Ground-state energy in the plane of matter with the screened vortex repulsion K₀(0.5r)

Identical classical particles lie in the plane at mean density 1, with the pair energy v(r) = K₀(0.5r). Bound e₀, the infimum of the energy per particle e over all periodic configurations, with any cell and any number of particles in it.

Bounds are rounded outwards (lower ones down, upper ones up). Gaps come from the printed bounds.

The potential is a mixture of Gaussians, v = ∫ exp(−τr²) dμ with dμ = exp(−0.0625/τ) dτ/(2τ). Each is positive and has a positive transform, so it contributes at least the larger of 0 and [(π/τ) − 1]/2. So split v at τ = π into the narrow part s and the wide part w, with ŵ(k) = ∫₀^π (π/τ) exp(−π²k²/τ) dμ. Poisson summation gives
e = b + ½ Σ n s(r) + ½ Σ m ŵ(k),
where n is the mean number of partners at distance r, m ≥ 0 is the Bragg intensity at |k| > 0 (1 for each reciprocal vector of a lattice), and transforms use exp(−2πik·x). Both sums are nonnegative, as in Onsager's argument, so e₀ ≥ b = [ŵ(0) − w(0)]/2 ≈ (24.637682 − 1.679949)/2, which rounds down to 11.478866.

Crystals, with both sums taken over all shells and their tails bounded:
crystal | first two r (n) | ½ Σ n s | first two k (m) | ½ Σ m ŵ | e, at most
triangular | 1.075 (6), 1.861 (6) | 0.00879 | 1.075 (6), 1.861 (6) | 0.01072 | 11.49838
square | 1 (4), 1.414 (4) | 0.01099 | 1 (4), 1.414 (4) | 0.01369 | 11.50355
honeycomb | 0.877 (3), 1.52 (6) | 0.02062 | 0.76 (1.5), 1.316 (6) | 0.03389 | 11.53338
kagome | 0.931 (4), 1.612 (4) | 0.01841 | 0.62 (0.67), 1.075 (0.67) | 0.04327 | 11.54055
Carried to more digits, the first has e ≤ 11.498371288940.

The sums can't both be small. For any radial Schwartz function g, Σ n g(r) − Σ m ĝ(k) = ĝ(0) − g(0), so g ≤ s and ĝ ≥ −ŵ give Cohn and Kumar's bound e₀ ≥ b + [ĝ(0) − g(0)]/2. One shell, the same in r and k, satisfies this identity for every cubic in x = πr² times e⁻ˣ if 2x² − 9x + 6 = 0 and n = m = eˣ/(2x − 1). The larger root is x = 3.686, so r = 1.0832 and n = 6.260. A cubic can thus gain at most (6.260/2)(0.002725 + 0.003316), which rounds up to 0.0190. With x = πr² and y = πk², the transform takes x, x², x³ times e⁻ˣ to 1 − y, 2 − 4y + y², 6 − 18y + 9y² − y³ times e⁻ʸ. So
g = (−0.037 + 0.0163x + 0.0301x² − 0.00646x³) e⁻ˣ has
ĝ = (0.00074 − 0.02042y − 0.02804y² + 0.00646y³) e⁻ʸ.
Interval arithmetic proves both inequalities for this pair, which gains 0.01887: e₀ ≥ 11.49773.

Optimized polynomials, verified in the same way. Gaps are relative to the correlation energy, 1.068, by which the upper bound undercuts the 12.566 of uncorrelated particles. The shells (uncertified) are the first with a weight over 0.001 in the relaxed optimum, the cheapest n, m ≥ 0 that obey Poisson's formula to that degree. No configuration need have them.
degree | r (n) | k (m) | lower bound | gap | seconds
3 | 1.083 (6.26) | 1.083 (6.26) | 11.497772 | 0.056% | 0.06
7 | 1.075 (6.03), 1.92 (9.31) | 1.075 (6.03), 1.92 (9.31) | 11.4983119 | 0.0056% | 0.09
11 | 1.075 (6.01), 1.884 (7.32) | 1.075 (6.01), 1.884 (7.32) | 11.4983533 | 0.0017% | 0.1
19 | 1.075 (6), 1.861 (6) | 1.075 (6), 1.861 (6) | 11.498371251 | 3.6×10⁻⁶% | 0.2
31 | 1.075 (6), 1.861 (6) | 1.075 (6), 1.861 (6) | 11.498371288854 | 8.1×10⁻⁹% | 0.4
So 11.498371288854 ≤ e₀ ≤ 11.498371288940.

With the g of degree 31, Σ n (s − g) is at most twice the gap of 8.6×10⁻¹¹ in any configuration at least as good as the best crystal here. For r ≤ 0.85, s − g ≥ 0.008, so a particle averages at most 2.2×10⁻⁸ partners there, where an ideal gas has 2.3. For r ≤ 0.95, s − g ≥ 0.0017, so a particle averages at most 1.1×10⁻⁷ partners there, where an ideal gas has 2.8. For 1.25 ≤ r ≤ 1.55, s − g ≥ 0.00032, so a particle averages at most 5.4×10⁻⁷ partners there, where an ideal gas has 2.6.